How small can No²⁺ be?

The nobelium ion No²⁺ has 100 electrons and a fixed nucleus, with H = Σᵢ(−½∇ᵢ² − 102/rᵢ) + W (continuum, nonrelativistic, atomic units), where W sums 1/rᵢⱼ over 4950 pairs. What do bounds on energies prove about ⟨Σrᵢ⟩, ⟨Σrᵢ²⟩ and ⟨Σ1/rᵢ²⟩ in an exact ground state, of energy E?

Bounds are rounded outwards (lower ones down, upper ones up), as are the two percentages that pin ⟨Σ1/rᵢ²⟩. The gap and percentages come from the printed numbers.

The Hartree–Fock determinant [Rn] 5f¹⁴ ¹S gives E ≤ −32788. So for an observable A and any number t, a lower bound L on H + tA gives, in the ground state, t⟨A⟩ ≥ L − E ≥ L + 32788. Smearing the 100 electrons to Gaussians of width s lowers their repulsion, and their difference from a screening charge (charges q shaped like exp(−r²/a²)) has a positive Coulomb energy. Dropping that square gives Onsager's inequality W ≥ Σᵢu(rᵢ) − D, with u(r) = maxₛ[Σq erf(r/√(a² + s²))/r − 1/(√(2π)s)] and D = ΣΣqq′/√(π(a² + a′²)). That leaves independent electrons, whose lowest levels we add up. At t = 0, (q, a) = (3.8, 0.021), (15.1, 0.075), (38.5, 0.23), (40.7, 0.74) gives D ≤ 12658.62 (the unrounded sum of self-energies near 274, 1213, 2571, 893 and cross terms near 831, 715, 236, 2712, 932, 2282). At a few radii, with one term for each Gaussian and the smeared electron's self-energy last, adding the terms as rounded:

r | best s | u(r) | screened charge 102 − ru
0.01 | 0.011 | 171 + 223 + 189 + 62 − 36 = 609 | 95.9
0.03 | 0.016 | 113 + 211 + 187 + 62 − 25 = 548 | 85.6
0.1 | 0.034 | 38.0 + 138.0 + 175.9 + 61.6 − 11.7 = 401.8 | 61.8
0.3 | 0.081 | 12.7 + 50.3 + 117.8 + 58.5 − 4.9 = 234.4 | 31.7
1 | 0.28 | 3.80 + 15.10 + 38.50 + 37.69 − 1.42 = 93.67 | 8.3
3 | 1.2 | 1.27 + 5.03 + 12.83 + 13.53 − 0.33 = 32.33 | 5.0

Lower bounds on the filled levels of −½∇² − 102/r + u are 1s² −4608.16, 2s² −821.98, 2p⁶ −799.94, 3s² −216.87, 3p⁶ −205.42, 3d¹⁰ −183.51, 4s² −58.72, 4p⁶ −53.14, 4d¹⁰ −42.55, 4f¹⁴ −27.77, 5s² −13.91, 5p⁶ −11.56, 5d¹⁰ −7.31, 6s² −2.92, 6p⁶ −2.30, 5f¹⁴ −2.17, so E ≥ −20632.14 − 12658.62 ≥ −33291. That gap, 503 or 1.5% of the upper bound's size, gets divided by t, so t can't be small, while a large t distorts the atom.

The virial theorem puts the kinetic energy at T ≤ 33291. Hardy's inequality gives ⟨Σ1/rᵢ²⟩ ≤ 8T ≤ 266328. Filling oscillator shells, 2 × 1.5 + 6 × 2.5 + 12 × 3.5 + 20 × 4.5 + 30 × 5.5 + 30 × 6.5 = 510, gives ⟨Σrᵢ²⟩ ≥ 510²/2T ≥ 3.9. Filling hydrogenic ones gives ⟨Σ1/rᵢ⟩ ≤ 2√((2/2 + 8/8 + 18/18 + 32/32 + 40/50)T) ≤ 800, so ⟨Σrᵢ⟩ ≥ 100²/800 ≥ 12.5. Adding tA to the one-electron potential, and refitting the screening, gives, around the best t:

A | t | L | ⟨A⟩
Σ1/rᵢ² | −0.02 | −34514 | ≤ 86300
Σ1/rᵢ² | −0.05 | −36897 | ≤ 82180
Σ1/rᵢ² | −0.1 | −44684 | ≤ 118960
Σ1/rᵢ² | 0.03 | −31795 | ≥ 33100
Σ1/rᵢ² | 0.07 | −30216 | ≥ 36742
Σ1/rᵢ² | 0.15 | −27880 | ≥ 32720
Σrᵢ | 50 | −31304 | ≥ 29.6
Σrᵢ | 100 | −29640 | ≥ 31.4
Σrᵢ | 200 | −26644 | ≥ 30.7
Σrᵢ² | 50 | −32158 | ≥ 12.6
Σrᵢ² | 100 | −31384 | ≥ 14.0
Σrᵢ² | 200 | −30111 | ≥ 13.3

With the term 100r², (q, a) = (2.4, 0.016), (9, 0.053), (24.4, 0.14), (64.2, 0.39) gives D ≤ 15598.15 and, per electron, the lower bounds 1s² −4559.04, 2s² −775.95, 2p⁶ −753.85, 3s² −173.13, 3p⁶ −161.54, 3d¹⁰ −139.19, 4s² −16.14, 4p⁶ −10.57, 4d¹⁰ 0.02, 4f¹⁴ 14.75, 5s² 39.07, 5p⁶ 41.84, 5d¹⁰ 46.90, 5f¹⁴ 53.16, 5g⁸ 57.66, so H + tA ≥ −15785.78 − 15598.15 ≥ −31384. Hence ⟨Σrᵢ²⟩ ≥ (−31384 + 32788)/100 ≥ 14.0. Compared with t = 0, this filling has 8 more in 5g, with 2 fewer in 6s and 6 fewer in 6p.

With the term 100r, (q, a) = (2.5, 0.017), (9.5, 0.054), (27, 0.15), (60.7, 0.4) gives D ≤ 15589.07 and, per electron, the lower bounds 1s² −4557.46, 2s² −769.17, 2p⁶ −747.74, 3s² −160.00, 3p⁶ −148.96, 3d¹⁰ −127.91, 4s² 3.62, 4p⁶ 9.04, 4d¹⁰ 19.27, 4f¹⁴ 33.33, 5s² 60.54, 5p⁶ 63.21, 5d¹⁰ 68.11, 5f¹⁴ 74.31, 5g⁸ 79.92, so H + tA ≥ −14050.62 − 15589.07 ≥ −29640. Hence ⟨Σrᵢ⟩ ≥ (−29640 + 32788)/100 ≥ 31.4.

The term −0.05/r² lowers the effective l of s states to √(¼ − 0.1) − ½ = −0.11. Then (q, a) = (3.4, 0.017), (14.8, 0.07), (38.4, 0.22), (41.8, 0.73) gives D ≤ 12929.04 and, per electron, the lower bounds 1s² −5982.06, 2s² −960.11, 2p⁶ −832.04, 3s² −247.20, 3p⁶ −211.17, 3d¹⁰ −184.87, 4s² −66.83, 4p⁶ −54.33, 4d¹⁰ −42.49, 4f¹⁴ −27.11, 5s² −15.97, 5p⁶ −11.64, 5d¹⁰ −7.05, 6s² −3.09, 6p⁶ −2.16, 5f¹⁴ −1.83, so H + tA ≥ −23967.82 − 12929.04 ≥ −36897. Hence ⟨Σ1/rᵢ²⟩ ≤ (−36897 + 32788)/(−0.05) ≤ 82180.

For comparison, per electron in the determinant's (not canonical) orbitals:

subshell | ⟨1/r²⟩ | ⟨r⟩ | ⟨r²⟩
1s | 20618 | 0.0148 | 0.000293
2s | 2359 | 0.0617 | 0.00446
2p | 788 | 0.0520 | 0.00327
3s | 564 | 0.152 | 0.0264
3p | 189 | 0.144 | 0.0240
3d | 111 | 0.124 | 0.0180
4s | 160 | 0.319 | 0.114
4p | 53.7 | 0.317 | 0.113
4d | 30.6 | 0.309 | 0.110
4f | 19.5 | 0.290 | 0.0970
5s | 44.0 | 0.642 | 0.460
5p | 14.4 | 0.665 | 0.494
5d | 7.35 | 0.725 | 0.596
5f | 3.17 | 0.953 | 1.09
6s | 7.16 | 1.51 | 2.53
6p | 2.09 | 1.69 | 3.22
sum over all 100 | 55594 | 51.6 | 53.3

So ⟨Σ1/rᵢ²⟩, of which 1s supplies 74%, is pinned between 66% and 148% of the determinant's value. The bound on ⟨Σrᵢ⟩ reaches 61% (from T alone, 24%), and that on ⟨Σrᵢ²⟩, of which 6p supplies 36%, reaches 26% (from T alone, 7.3%). Neither gets an upper bound, since for t < 0 the energy is unbounded below.